Keeping one direction of a positive remainder for a sextic potential in two dimensions

(a) A particle in two dimensions has H = −∇² + V with V = r⁶ + r⁴/2 + 9r² (ħ²/2m = 1). E₀ is its lowest energy with angular momentum ℓ = 2. Compare V with a solvable potential, then improve that bound by the Cauchy–Schwarz inequality.
(b) As in (a), with V = r⁶ + 9r⁴ + 9r².

Bounds are rounded outwards (lower ones down, upper ones up). Percentages come from the rounded numbers as printed.

(a) Writing ψ = r²e^(2iθ)f(r) makes f a radial function in 6 dimensions, with ∇²f = f″ + 5f′/r and weight r⁵.

With the harmonic potential V₀ = 16r², H₀ has levels eₙ = 4(4n + 6). It has φ = e^(−2r²) at energy e₀ = 24 and a gap Δ = 16 above it. The remainder P = V − V₀ + 73/12 is nonnegative,
  V − V₀ + 73/12 = r⁶ + r⁴/2 − 7r² + 73/12 = (r² − 4/3)²(r² + 1/6) + 3(r² − 25/18)² ≥ 0
and dropping it gives E₀ ≥ 24 − 73/12 = 215/12.

Keep instead P ≥ |Pφ⟩⟨Pφ|/⟨P⟩ and H₀ ≥ e₀ + Δ(1 − |φ⟩⟨φ|). Their sum exceeds e₀ by at least the lower eigenvalue δ of a 2 × 2 matrix on the span of φ and Pφ, with trace Δ + ⟨P²⟩/⟨P⟩ and determinant Δ⟨P⟩. Averaging over the normalized φ², ⟨rⁿ⁺²⟩/⟨rⁿ⟩ = (n + 6)/8, so ⟨r²⟩ = 3/4, ⟨r⁴⟩ = 3/4, ⟨r⁶⟩ = 15/16, ⟨r⁸⟩ = 45/32, ⟨r¹⁰⟩ = 315/128 and ⟨r¹²⟩ = 315/64. Then
  ⟨P⟩ = ⟨r⁶ + r⁴/2 − 7r² + 73/12⟩ = 15/16 + 3/8 − 21/4 + 73/12 = 103/48
  ⟨P²⟩ = ⟨r¹² + r¹⁰ − 55r⁸/4 + 31r⁶/6 + 661r⁴/12 − 511r²/6 + 5329/144⟩ = 315/64 + 315/128 − 2475/128 + 155/32 + 661/16 − 511/8 + 5329/144 = 4225/576
  trace = 16 + (4225/576)/(103/48) = 24001/1236 and determinant = 103/3
so E₀ ≥ 215/12 + δ = 215/12 + 24001/2472 − √((24001/2472)² − 103/3) > 19.884. From above, φ itself gives E₀ ≤ 215/12 + 103/48 = 321/16 < 20.063.

Take f = (1 + 3r²/2)φ with φ = e^(−5r²/2), so that f′/φ = −15r³/2 − 2r. Averaging over the normalized φ², ⟨rⁿ⁺²⟩/⟨rⁿ⟩ = (n + 6)/10, so ⟨r²⟩ = 3/5, ⟨r⁴⟩ = 12/25, ⟨r⁶⟩ = 12/25, ⟨r⁸⟩ = 72/125 and ⟨r¹⁰⟩ = 504/625. Then
  norm = ⟨9r⁴/4 + 3r² + 1⟩ = 27/25 + 9/5 + 1 = 97/25
  kinetic = ⟨225r⁶/4 + 30r⁴ + 4r²⟩ = 27 + 72/5 + 12/5 = 219/5
  potential = ⟨9r¹⁰/4 + 33r⁸/8 + 91r⁶/4 + 55r⁴/2 + 9r²⟩ = 1134/625 + 297/125 + 273/25 + 66/5 + 27/5 = 21069/625
and E₀ ≤ (219/5 + 21069/625)/(97/25) = 48444/2425 < 19.977.

So 19.884 ≤ E₀ ≤ 19.977, a gap of 0.47% of the height above the bottom of the well. Numerically (uncertified) E₀ ≈ 19.9536. On the same scale the lower bounds 17.916 and 19.884 miss it by 10% and 0.35%, and the upper bounds 20.063 and 19.977 by 0.55% and 0.12%. The projection recovers 97% of what dropping P lost.

(b) With the harmonic potential V₀ = 25r², H₀ has levels eₙ = 5(4n + 6). It has φ = e^(−5r²/2) at energy e₀ = 30 and a gap Δ = 20 above it. The remainder P = V − V₀ + 33/5 is nonnegative,
  V − V₀ + 33/5 = r⁶ + 9r⁴ − 16r² + 33/5 = (r² − 2/3)²(r² + 7/3) + 8(r² − 5/6)² + 1/135 ≥ 0
and dropping it gives E₀ ≥ 30 − 33/5 = 117/5.

Averaging over the normalized φ², ⟨rⁿ⁺²⟩/⟨rⁿ⟩ = (n + 6)/10, so ⟨r²⟩ = 3/5, ⟨r⁴⟩ = 12/25, ⟨r⁶⟩ = 12/25, ⟨r⁸⟩ = 72/125, ⟨r¹⁰⟩ = 504/625 and ⟨r¹²⟩ = 4032/3125. Then
  ⟨P⟩ = ⟨r⁶ + 9r⁴ − 16r² + 33/5⟩ = 12/25 + 108/25 − 48/5 + 33/5 = 9/5
  ⟨P²⟩ = ⟨r¹² + 18r¹⁰ + 49r⁸ − 1374r⁶/5 + 1874r⁴/5 − 1056r²/5 + 1089/25⟩ = 4032/3125 + 9072/625 + 3528/125 − 16488/125 + 22488/125 − 3168/25 + 1089/25 = 27717/3125
  trace = 20 + (27717/3125)/(9/5) = 46739/1875 and determinant = 36
so E₀ ≥ 117/5 + δ = 117/5 + 46739/3750 − √((46739/3750)² − 36) > 24.939. From above, φ itself gives E₀ ≤ 117/5 + 9/5 = 126/5 = 25.2.

Take f = (1 + 5r²/3)φ with φ = e^(−10r²/3), so that f′/φ = −100r³/9 − 10r/3. Averaging over the normalized φ², ⟨rⁿ⁺²⟩/⟨rⁿ⟩ = 3(n + 6)/40, so ⟨r²⟩ = 9/20, ⟨r⁴⟩ = 27/100, ⟨r⁶⟩ = 81/400, ⟨r⁸⟩ = 729/4000 and ⟨r¹⁰⟩ = 15309/80000. Then
  norm = ⟨25r⁴/9 + 10r²/3 + 1⟩ = 3/4 + 3/2 + 1 = 13/4
  kinetic = ⟨10000r⁶/81 + 2000r⁴/27 + 100r²/9⟩ = 25 + 20 + 5 = 50
  potential = ⟨25r¹⁰/9 + 85r⁸/3 + 56r⁶ + 39r⁴ + 9r²⟩ = 1701/3200 + 4131/800 + 567/50 + 1053/100 + 81/20 = 101169/3200
and E₀ ≤ (50 + 101169/3200)/(13/4) < 25.113.

So 24.939 ≤ E₀ ≤ 25.113, a gap of 0.69% of the height above the bottom of the well. Numerically (uncertified) E₀ ≈ 25.0950. On the same scale the lower bounds 23.400 and 24.939 miss it by 6.8% and 0.62%, and the upper bounds 25.200 and 25.113 by 0.42% and 0.072%. The projection recovers 91% of what dropping P lost.